Squares of differential operators for a quartic dispersion

(a) On the line, with p = −i d/dx, let H = p⁴ + px²p + 3p² + 2x⁴ − (1/2)x². Enclose E₀, the infimum of ⟨H⟩.
(b) As in (a), with H = p⁴ + px²p + 3p² + 4x⁴ − (1/2)x².
(c) As in (a), with H = p⁴ + px²p + 3p² + 6x⁴ − (1/2)x².

Bounds are rounded outwards (lower ones down, upper ones up). Gaps and percentages come from the rounded numbers as printed.

(a) H is real, so take ψ real. Products are reduced by parts: ∫fψψ′ = −½∫f′ψ², ∫fψ′ψ″ = −½∫f′ψ′² and ∫fψψ″ = ∫(½f″ψ² − fψ′²).

The squares
  ‖ψ″ − (1/2)x²ψ + (3/4)ψ‖² = ⟨p⁴ + px²p − (3/2)p² + (1/4)x⁴ − (3/4)x² − 7/16⟩
  (7/4)‖x²ψ − (9/14)ψ‖² = ⟨(7/4)x⁴ − (9/4)x² + 81/112⟩
  (9/2)‖ψ′ + (13/18)xψ‖² = ⟨(9/2)p² + (169/72)x² − 13/4⟩
  (11/72)‖xψ‖² = ⟨(11/72)x²⟩
add up to ⟨H − 83/28⟩, so E₀ ≥ 83/28 > 2.964.

Mixing xψ′ into the squares does better:
  ‖ψ″ + (141/100)x²ψ + (39/20)xψ′ + (18/25)ψ‖² = ⟨p⁴ + (393/400)px²p − (339/100)p² + (19881/10000)x⁴ − (62181/10000)x² + 1209/625⟩
  (119/10000)‖x²ψ + (15/17)xψ′ − (152/119)ψ‖² = ⟨(63/6800)px²p + (119/10000)x⁴ − (619/10000)x² + 4883/148750⟩
  (7/850)‖xψ′ + (8/7)ψ‖² = ⟨(7/850)px²p + 4/2975⟩
  (639/100)‖ψ′ + (607/639)xψ‖² = ⟨(639/100)p² + (368449/63900)x² − 607/100⟩
  (893/63900)‖xψ‖² = ⟨(893/63900)x²⟩
These add up to ⟨H − 2871/700⟩, so E₀ ≥ 2871/700 > 4.101.

The state e^(−x²/2) has ⟨p⁴⟩ = 3/4, ⟨px²p⟩ = 3/4, ⟨p²⟩ = 1/2, ⟨x⁴⟩ = 3/4 and ⟨x²⟩ = 1/2, so E₀ ≤ 3/4 + 3/4 + 3/2 + 3/2 − 1/4 = 17/4 = 4.25.

So 4.101 ≤ E₀ ≤ 4.250, a gap of 4.0% of the height above the least value of H's Weyl symbol (3.72). Numerically (uncertified) E₀ ≈ 4.1876. On the same scale the lower bounds 2.964 and 4.101 miss it by 33% and 2.3%, and the upper by 1.7%.

(b) The squares
  ‖ψ″ − (1/2)x²ψ + (3/4)ψ‖² = ⟨p⁴ + px²p − (3/2)p² + (1/4)x⁴ − (3/4)x² − 7/16⟩
  (15/4)‖x²ψ − (17/30)ψ‖² = ⟨(15/4)x⁴ − (17/4)x² + 289/240⟩
  (9/2)‖ψ′ + xψ‖² = ⟨(9/2)p² + (9/2)x² − 9/2⟩
add up to ⟨H − 56/15⟩, so E₀ ≥ 56/15 > 3.733.

Mixing xψ′ into the squares does better:
  ‖ψ″ + 2x²ψ + (67/30)xψ′ + (5/6)ψ‖² = ⟨p⁴ + (889/900)px²p − (39/10)p² + 4x⁴ − (151/15)x² + 17/6⟩
  (11/900)‖xψ′ + (35/11)ψ‖² = ⟨(11/900)px²p + 14/165⟩
  (69/10)‖ψ′ + (27/23)xψ‖² = ⟨(69/10)p² + (2187/230)x² − 81/10⟩
  (4/69)‖xψ‖² = ⟨(4/69)x²⟩
These add up to ⟨H − 57/11⟩, so E₀ ≥ 57/11 > 5.181.

The state e^(−2x²/3) has ⟨p⁴⟩ = 4/3, ⟨px²p⟩ = 3/4, ⟨p²⟩ = 2/3, ⟨x⁴⟩ = 27/64 and ⟨x²⟩ = 3/8, so E₀ ≤ 4/3 + 3/4 + 2 + 27/16 − 3/16 = 67/12 < 5.584.

The state (1 + x²/3)e^(−5x²/6) has ⟨p⁴⟩ = 1475/1476, ⟨px²p⟩ = 131/164, ⟨p²⟩ = 145/246, ⟨x⁴⟩ = 423/820 and ⟨x²⟩ = 35/82, so E₀ ≤ 1475/1476 + 131/164 + 145/82 + 423/205 − 35/164 = 39973/7380 < 5.417.

So 5.181 ≤ E₀ ≤ 5.417, a gap of 4.8% of the height above the least value of H's Weyl symbol (4.91). Numerically (uncertified) E₀ ≈ 5.3968. On the same scale the lower bounds 3.733 and 5.181 miss it by 34% and 4.4%, and the upper bounds 5.584 and 5.417 by 3.8% and 0.41%.

(c) The squares
  ‖ψ″ − (1/2)x²ψ + (4/5)ψ‖² = ⟨p⁴ + px²p − (8/5)p² + (1/4)x⁴ − (4/5)x² − 9/25⟩
  (23/4)‖x²ψ − (56/115)ψ‖² = ⟨(23/4)x⁴ − (28/5)x² + 784/575⟩
  (23/5)‖ψ′ + (26/23)xψ‖² = ⟨(23/5)p² + (676/115)x² − 26/5⟩
  (1/46)‖xψ‖² = ⟨(1/46)x²⟩
add up to ⟨H − 2413/575⟩, so E₀ ≥ 2413/575 > 4.196.

Mixing xψ′ into the squares does better:
  ‖ψ″ + (12/5)x²ψ + (12/5)xψ′ + ψ‖² = ⟨p⁴ + (24/25)px²p − (22/5)p² + (144/25)x⁴ − (312/25)x² + 17/5⟩
  (6/25)‖x²ψ + (1/6)xψ′ − (5/6)ψ‖² = ⟨(1/150)px²p + (6/25)x⁴ − (13/25)x² + 1/5⟩
  (1/30)‖xψ′ + ψ‖² = ⟨(1/30)px²p⟩
  (37/5)‖ψ′ + (48/37)xψ‖² = ⟨(37/5)p² + (2304/185)x² − 48/5⟩
  (17/370)‖xψ‖² = ⟨(17/370)x²⟩
These add up to ⟨H − 6⟩, so E₀ ≥ 6.

The state e^(−3x²/4) has ⟨p⁴⟩ = 27/16, ⟨px²p⟩ = 3/4, ⟨p²⟩ = 3/4, ⟨x⁴⟩ = 1/3 and ⟨x²⟩ = 1/3, so E₀ ≤ 27/16 + 3/4 + 9/4 + 2 − 1/6 = 313/48 < 6.521.

The state (1 + x²/2)e^(−x²) has ⟨p⁴⟩ = 105/83, ⟨px²p⟩ = 273/332, ⟨p²⟩ = 55/83, ⟨x⁴⟩ = 537/1328 and ⟨x²⟩ = 127/332, so E₀ ≤ 105/83 + 273/332 + 165/83 + 1611/664 − 127/664 = 2095/332 < 6.311.

So 6.000 ≤ E₀ ≤ 6.311, a gap of 5.4% of the height above the least value of H's Weyl symbol (5.79). Numerically (uncertified) E₀ ≈ 6.2779. On the same scale the lower bounds 4.196 and 6.000 miss it by 36% and 4.8%, and the upper bounds 6.521 and 6.311 by 4.2% and 0.57%.